Density-matrix bounds for singlet difluorocarbene (CF₂) as F1–C–F2 bends, (10e, 8o)

The model geometry, chosen for the singlet, is C2v, with these bond lengths in Å: each C–F 1.29. Angle: F1–C–F2 105°. From there the angle F1–C–F2 is set to θ = 90°, 105°, 120°, 135°, 150°, 165° and 180°. At each point H is the Coulomb Hamiltonian of 10 electrons in the 8 natural orbitals of a ¹A₁ CASSCF/cc-pVDZ solution, with 7 inner orbitals (4 a₁, 3 b₂) kept full. This finite model is defined by its integrals in double precision, and its lower bounds say nothing about the continuum.

Orbitals at 105° (C2v labels; main atomic weights):
1 (a₁): on C; C 2s 67%, F 2p 19%
2 (b₁): π(C–F); F 2p 81%, C 2p 18%
3 (a₂): nonbonding π; F 2p 100%
4 (a₁): σ(C–F); F 2p 62%, C 2p 33%
5 (b₂): σ(C–F); F 2p 74%, C 2p 22%
6 (b₁): π*(C–F); C 2p 73%, F 2p 16%, non-valence 11%
7 (a₁): σ*(C–F); C 2p 36%, F 2p 22%, C 2s 22%, non-valence 12%
8 (b₂): σ*(C–F); C 2p 60%, F 2p 18%, non-valence 14%

E(θ) is H's lowest singlet eigenvalue, in millihartree (mEh) from −236.669 hartree. The correlation energy will mean its depth below the restricted Hartree–Fock solution of H that is reached from Φ, the closed-shell determinant of these orbitals with most weight in that state. How do the lower bounds hold up along this path, and do MP2 or coupled cluster fall below them?

Energy bounds are rounded outwards (lower ones down, upper ones up), and MP2, CCSD and CCSD(T) energies towards E. The bounds' gaps, and the percentages that follow, come from the printed numbers.

⟨H⟩ is linear in the one- and two-electron density matrices (the moments), so its minimum under conditions that every state obeys is a lower bound, here certified in interval arithmetic. The minimizing moments are called the optimum. With annihilators a, occupations n = a†a and their total N, ⟨B†B⟩ ≥ 0 for any linear combination B of monomials aa (D), a†a† (Q) or a†a (G). For aaa (T1) or a†aa (T2), the three-electron terms cancel in ⟨B†B + BB†⟩ ≥ 0. The moments are spin-invariant, and obey the sum rules ⟨X(N − 10)⟩ = ⟨XS_z⟩ = 0 for X = 1 or a†a.

Full CI gives the trial state Ψ (¹A₁), which is numerically exact, so the gaps below are the lower bounds' own slack.
θ | natural occupations | weight of Φ | correlation energy | E ≤
90° | 1.99 1.99 1.98 1.98 1.97 0.04 0.03 0.03 | 0.96 | 98.5 | −75.843
105° | 1.99 1.99 1.98 1.98 1.98 0.04 0.03 0.02 | 0.96 | 97.5 | −99.747
120° | 1.99 1.99 1.98 1.98 1.97 0.04 0.03 0.02 | 0.96 | 98.5 | −81.488
135° | 1.99 1.99 1.98 1.97 1.97 0.04 0.03 0.02 | 0.95 | 101 | −36.958
150° | 1.99 1.99 1.98 1.97 1.91 0.11 0.04 0.02 | 0.92 | 106 | 26.982
165° | 1.99 1.99 1.97 1.97 1.78 0.23 0.04 0.02 | 0.85 | 118 | 105.919
180° | 1.99 1.98 1.98 1.98 1.34 0.67 0.04 0.02 | 0.64 | 135 | 151.093

Lower bounds, with each gap as a share of the correlation energy:
θ | DQ | DQG | DQG+T1 | DQG+T1+T2
90° | −337 (265%) | −83.20 (7.5%) | −79.94 (4.2%) | −76.194 (0.36%)
105° | −362 (269%) | −106.80 (7.2%) | −103.76 (4.1%) | −100.088 (0.35%)
120° | −353 (276%) | −88.45 (7.1%) | −85.61 (4.2%) | −81.839 (0.36%)
135° | −320 (280%) | −44.20 (7.2%) | −41.34 (4.3%) | −37.350 (0.39%)
150° | −243 (255%) | 19.25 (7.3%) | 22.39 (4.3%) | 26.551 (0.41%)
165° | −177 (240%) | 96.74 (7.8%) | 100.27 (4.8%) | 105.368 (0.47%)
180° | −114 (196%) | 130.5 (15%) | 136.66 (11%) | 150.192 (0.67%)
mean seconds | 0.09 | 0.2 | 0.4 | 2.4

Next is the DQG optimum, uncertified. An eigenvalue is the least value of a condition's mean square over B with coefficients of norm 1 (– if above −10⁻⁵).
θ | DQG gap | largest difference from Ψ's occupations | T1 eigenvalue | T2 eigenvalue | gap closed by T1
90° | 7.357 | 0.0079 | −0.0032 | −0.0053 | 44%
105° | 7.053 | 0.0078 | −0.0028 | −0.0049 | 43%
120° | 6.962 | 0.0076 | −0.0029 | −0.0045 | 41%
135° | 7.242 | 0.0084 | −0.0035 | −0.0044 | 39%
150° | 7.732 | 0.015 | −0.0045 | −0.0066 | 41%
165° | 9.179 | 0.030 | −0.0060 | −0.0098 | 38%
180° | 20.593 | 0.11 | −0.0081 | −0.019 | 30%

At 105°, Ψ has the leading weights |22222000⟩ 0.958, |22211011⟩ 0.0062, |22121110⟩ 0.0054 (digits are occupations of that point's natural orbitals, in order). The DQG optimum violates T1, for example on orbitals 4, 5 [σ(C–F)] and 7 [σ*(C–F)]. For B = a₇↑a₅↑a₄↑ (braces are anticommutators), {B†, B} = n₄↑n₅↑n₇↑ + (1−n₄↑)(1−n₅↑)(1−n₇↑) = 1 − n₄↑ − n₅↑ − n₇↑ + n₄↑n₅↑ + n₄↑n₇↑ + n₅↑n₇↑ has the mean 0.0006 in Ψ, but −0.0015 in that optimum. Alone, this inequality gives E ≥ −106.65, closing 2.1% of the gap.

That optimum also violates T2, for example on orbitals 4, 5 [σ(C–F)] and 7, 8 [σ*(C–F)]. Take B₁ = a†₇↓a₈↑a₄↑ and B₂ = a†₇↓a₇↑a₅↑.
rounded mean of | Ψ | DQG
{B₁†, B₁} = n₄↑(1−n₇↓)n₈↑ + (1−n₄↑)n₇↓(1−n₈↑) = n₇↓ − n₄↑n₇↓ + n₄↑n₈↑ − n₇↓n₈↑ | 0.0078 | 0.0097
{B₂†, B₂} = n₅↑n₇↑(1−n₇↓) + (1−n₅↑)(1−n₇↑)n₇↓ | 0.0059 | 0.0023
{B₁†, B₂} = [(1−n₇↓) + n₇↓]a†₄↑a†₈↑a₇↑a₅↑ = a†₄↑a†₈↑a₇↑a₅↑ | −0.0061 | −0.0060
In the last column the cross term's size exceeds the Cauchy–Schwarz limit √(0.0097×0.0023) = 0.0047. For B = B₁ + 2B₂, ⟨B†B + BB†⟩ = 0.0097 + 4×0.0023 − 4×0.0060 = −0.0051, against 0.0070 in Ψ. Alone, this 2×2 block gives E ≥ −106.69, closing 1.6% of the gap.

At 180°, where the DQG gap is largest in mEh, Ψ has the leading weights |22222000⟩ 0.644, |22220200⟩ 0.318, |22112110⟩ 0.0043. The DQG optimum violates T1, for example on orbitals 4 [σ(C–F)] and 6, 8 [σ*(C–F)]. For B = a₈↑a₆↑a₄↑, {B†, B} = n₄↑n₆↑n₈↑ + (1−n₄↑)(1−n₆↑)(1−n₈↑) = 1 − n₄↑ − n₆↑ − n₈↑ + n₄↑n₆↑ + n₄↑n₈↑ + n₆↑n₈↑ has the mean 0.001 in Ψ, but −0.003 in that optimum. Alone, this inequality gives E ≥ 130.9, closing 1.9% of the gap.

That optimum also violates T2, for example on orbitals 3 [nonbonding π], 4 [σ(C–F)], 6 [σ*(C–F)], 7 [π*(C–F)] and 8 [σ*(C–F)]. Take B₁ = a†₃↓a₆↑a₄↑ and B₂ = a†₇↓a₈↑a₄↑.
rounded mean of | Ψ | DQG
{B₁†, B₁} = (1−n₃↓)n₄↑n₆↑ + n₃↓(1−n₄↑)(1−n₆↑) = n₃↓ − n₃↓n₄↑ − n₃↓n₆↑ + n₄↑n₆↑ | 0.0066 | 0.0053
{B₂†, B₂} = n₄↑(1−n₇↓)n₈↑ + (1−n₄↑)n₇↓(1−n₈↑) | 0.0050 | −0.0001
{B₁†, B₂} = [n₄↑ + (1−n₄↑)]a†₆↑a†₇↓a₈↑a₃↓ = a†₆↑a†₇↓a₈↑a₃↓ | −0.0025 | −0.0044
The last column's −0.0001 for B₂ is already impossible, and the cross term makes it worse. For B = B₁ + B₂, ⟨B†B + BB†⟩ = 0.0053 − 0.0001 − 2×0.0044 = −0.0036, against 0.0066 in Ψ. Alone, this 2×2 block gives E ≥ 130.9, closing 1.9% of the gap.

MP2, CCSD (iterated from the CISD amplitudes) and CCSD(T) are floating-point values for the same H, on the restricted Hartree–Fock solution that Φ relaxes to.
θ | HOMO–LUMO gap (hartree) | MP2 | CCSD | CCSD(T)
90° | 0.85 | −58.0 | −73.0 | −75.41
105° | 0.80 | −81.9 | −97.0 | −99.35
120° | 0.74 | −63.0 | −78.7 | −81.09
135° | 0.65 | −16.1 | −33.9 | −36.49
150° | 0.52 | 57.0 | 30.0 | 27.56
165° | 0.45 | 146.2 | 109.3 | 106.63
180° | 0.41 | 213.3 | 164.3 | 155.6
All the values shown lie above the upper bounds, and so above E.

One point's lower bound and another's upper bound enclose E(180°) − E(105°), which the trial energies put at 250.84.
conditions | at least | at most | width over that
DQG | 130.5 − (−99.747) = 230.247 | 151.093 − (−106.80) = 257.893 | 11%
DQG+T1 | 136.66 − (−99.747) = 236.407 | 151.093 − (−103.76) = 254.853 | 7.4%
DQG+T1+T2 | 150.192 − (−99.747) = 249.939 | 151.093 − (−100.088) = 251.181 | 0.50%
DQG proves that 105° is the lowest of these points in this orbital space, whereas DQ cannot rule out 90°, 120°, 135°, 150°, 165° or 180°.